Does a stack of three dielectric layers reflect at every angle up to 60°?

An infinite stack of period 1 has thicknesses d = 0.6, 0.3 and 0.1 and permittivities ε = 5, 2.5 and 8. Let ν be the period over the vacuum wavelength, and λ = (2πν)². Light that has angle θ in vacuum obeys −(p u′)′ = λ w u, with p = 1 and w = ε − sin²θ for TE waves, or p = 1/ε and w = 1 − sin²θ/ε for TM waves. The first gap runs from ν₁ to ν₂. Is any frequency in it for both polarizations and all θ ≤ 60°?

Bounds are rounded outwards (lower ones down, upper ones up). Percentages come from the printed numbers.

As θ grows w falls, so by min–max every edge rises, and only ν₂ at 0° and ν₁ at 60° matter. At 0° the two polarizations have the same bands, so start there with TE. The edges are the two lowest antiperiodic eigenvalues λⱼ = 1/xⱼ, and by Hadamard's theorem the period's transfer matrix has (2 + tr T)/4 = Π(1 − λxⱼ). A layer with r = d/p, m = wd and φ² = λrm multiplies (u, pu′) by [[cos φ, r sin φ/φ], [−λm sin φ/φ, cos φ]]. The running product T is a power series with exact rational coefficients, shown here cut short and rounded:

through layer | r | m | T₁₁ | T₁₂ | T₂₁ | T₂₂
1 | 0.6 | 3 | 1 − 0.9λ + 0.135λ² | 0.6 − 0.18λ | −3λ + 0.9λ² | 1 − 0.9λ + 0.135λ²
2 | 0.3 | 0.75 | 1 − 1.9125λ + 0.54211λ² | 0.9 − 0.52875λ | −3.75λ + 1.9406λ² | 1 − 1.4625λ + 0.39023λ²
3 | 0.1 | 0.8 | 1 − 2.3275λ + 0.81794λ² | 1 − 0.71233λ | −4.55λ + 3.6313λ² | 1 − 2.2225λ + 0.88160λ²

The full, unrounded product has
(2 + tr T)/4 ≈ 1 − 1.1375 λ + 0.4248849 λ² − 0.06285277 λ³ + 0.004960316 λ⁴ − 0.0002431553 λ⁵ + …

The xⱼ are the Green's operator's eigenvalues, all positive, and Newton's identities give its traces sₙ = Σ xⱼⁿ:
s₁ = Σr Σm/4 = 1×4.55/4 = 1.1375
s₂ ≈ 1.1375 s₁ − 0.4248849 × 2 ≈ 0.4441365
s₃ ≈ 1.1375 s₂ − 0.4248849 s₁ + 0.06285277 × 3 ≈ 0.2104570
s₄ ≈ 1.1375 s₃ − 0.4248849 s₂ + 0.06285277 s₁ − 0.004960316 × 4 ≈ 0.1023417
s₅ ≈ 1.1375 s₄ − 0.4248849 s₃ + 0.06285277 s₂ − 0.004960316 s₁ + 0.0002431553 × 5 ≈ 0.05048231

Since x₁ ≤ s₁, ν₁ ≥ 0.149 (Lyapunov, Krein). The ratio sₙ/sₙ₋₁ bounds x₁ from below, being a weighted mean of the xⱼ. Likewise the roots of (s₃ − xs₂)(s₅ − xs₄) = (s₄ − xs₃)² are Ritz values, and bound x₁ and x₂ from below. From these s₂ to s₅, x² − 0.759778x + 0.129597 ≈ 0, so x₁ ≥ 0.50120 and x₂ ≥ 0.258. Each leaves less of s₅ for the other: x₁⁵ + x₂⁵ ≤ s₅, with x₂ ≤ x₁, gives x₁ ≤ 0.54783 and x₂ ≤ 0.452. The exact traces confirm all four. Without rounding, in terms of ν = 1/(2π√x), and ending at other traces, against a true gap of about 0.03084 (uncertified, from the roots of 2 + tr T):

last trace | ν₁ | ν₂ | share of the gap proved
1 | ≥ 0.149 | ≥ 0.211 | none
2 | [0.194, 0.255] | ≥ 0.231 | none
3 | [0.206, 0.232] | ≥ 0.232 | none
4 | [0.211, 0.228] | [0.234, 0.670] | 19.5%
5 | [0.2150, 0.2249] | [0.236, 0.313] | 36.0%
6 | [0.2186, 0.2210] | [0.244, 0.258] | 74.6%
7 | [0.21959, 0.21986] | [0.2495, 0.2514] | 96.1%
8 | [0.219698, 0.219725] | [0.25041, 0.25066] | 99.5%
9 | [0.2197085, 0.2197112] | [0.250530, 0.250563] | 99.9%

For TM at 60°:

through layer | r | m | T₁₁ | T₁₂ | T₂₁ | T₂₂
1 | 3 | 0.51 | 1 − 0.765λ + 0.0975375λ² | 3 − 0.765λ | −0.51λ + 0.13005λ² | 1 − 0.765λ + 0.0975375λ²
2 | 0.75 | 0.21 | 1 − 1.2263λ + 0.26639λ² | 3.75 − 1.5947λ | −0.72λ + 0.336375λ² | 1 − 1.4738λ + 0.33600λ²
3 | 0.8 | 0.090625 | 1 − 1.8385λ + 0.58712λ² | 4.55 − 2.9193λ | −0.810625λ + 0.47470λ² | 1 − 1.8498λ + 0.53827λ²

The full, unrounded product has
(2 + tr T)/4 ≈ 1 − 0.922086 λ + 0.281348 λ² − 0.0341324 λ³ + 0.00221226 λ⁴ − 8.91112×10⁻⁵ λ⁵ + …

s₁ = Σr Σm/4 = 4.55×0.810625/4 = 0.9220859375
s₂ ≈ 0.922086 s₁ − 0.281348 × 2 ≈ 0.287547
s₃ ≈ 0.922086 s₂ − 0.281348 s₁ + 0.0341324 × 3 ≈ 0.108113
s₄ ≈ 0.922086 s₃ − 0.281348 s₂ + 0.0341324 s₁ − 0.00221226 × 4 ≈ 0.0414127
s₅ ≈ 0.922086 s₄ − 0.281348 s₃ + 0.0341324 s₂ − 0.00221226 s₁ + 8.91112×10⁻⁵ × 5 ≈ 0.0159890

From these s₂ to s₅, x² − 0.54779x + 0.061941 ≈ 0, so x₁ ≥ 0.38825 and x₂ ≥ 0.159. Then x₁ ≤ 0.43673 and x₂ ≤ 0.373. The exact traces confirm all four. Without rounding, in terms of ν = 1/(2π√x), and ending at other traces, against a true gap of about 0.02283:

last trace | ν₁ | ν₂ | share of the gap proved
1 | ≥ 0.165 | ≥ 0.234 | none
2 | [0.217, 0.286] | ≥ 0.258 | none
3 | [0.230, 0.260] | ≥ 0.258 | none
4 | [0.236, 0.257] | [0.259, 0.868] | 8.76%
5 | [0.240, 0.256] | [0.260, 0.399] | 17.5%
6 | [0.2460, 0.2522] | [0.264, 0.288] | 51.7%
7 | [0.24878, 0.24968] | [0.2703, 0.2737] | 90.3%
8 | [0.249159, 0.249255] | [0.27180, 0.27223] | 98.8%
9 | [0.2491987, 0.2492088] | [0.272002, 0.272056] | 99.8%

So ν₁ at 60° lies in [0.2491987, 0.2492088] for TM, and nine traces likewise put it in [0.23754, 0.23755] for TE, against [0.250530, 0.250563] for ν₂ at 0°. Hence 0.2492088 < ν < 0.250530 is in the gap throughout, which is 4.3% of the gap proved at 0°.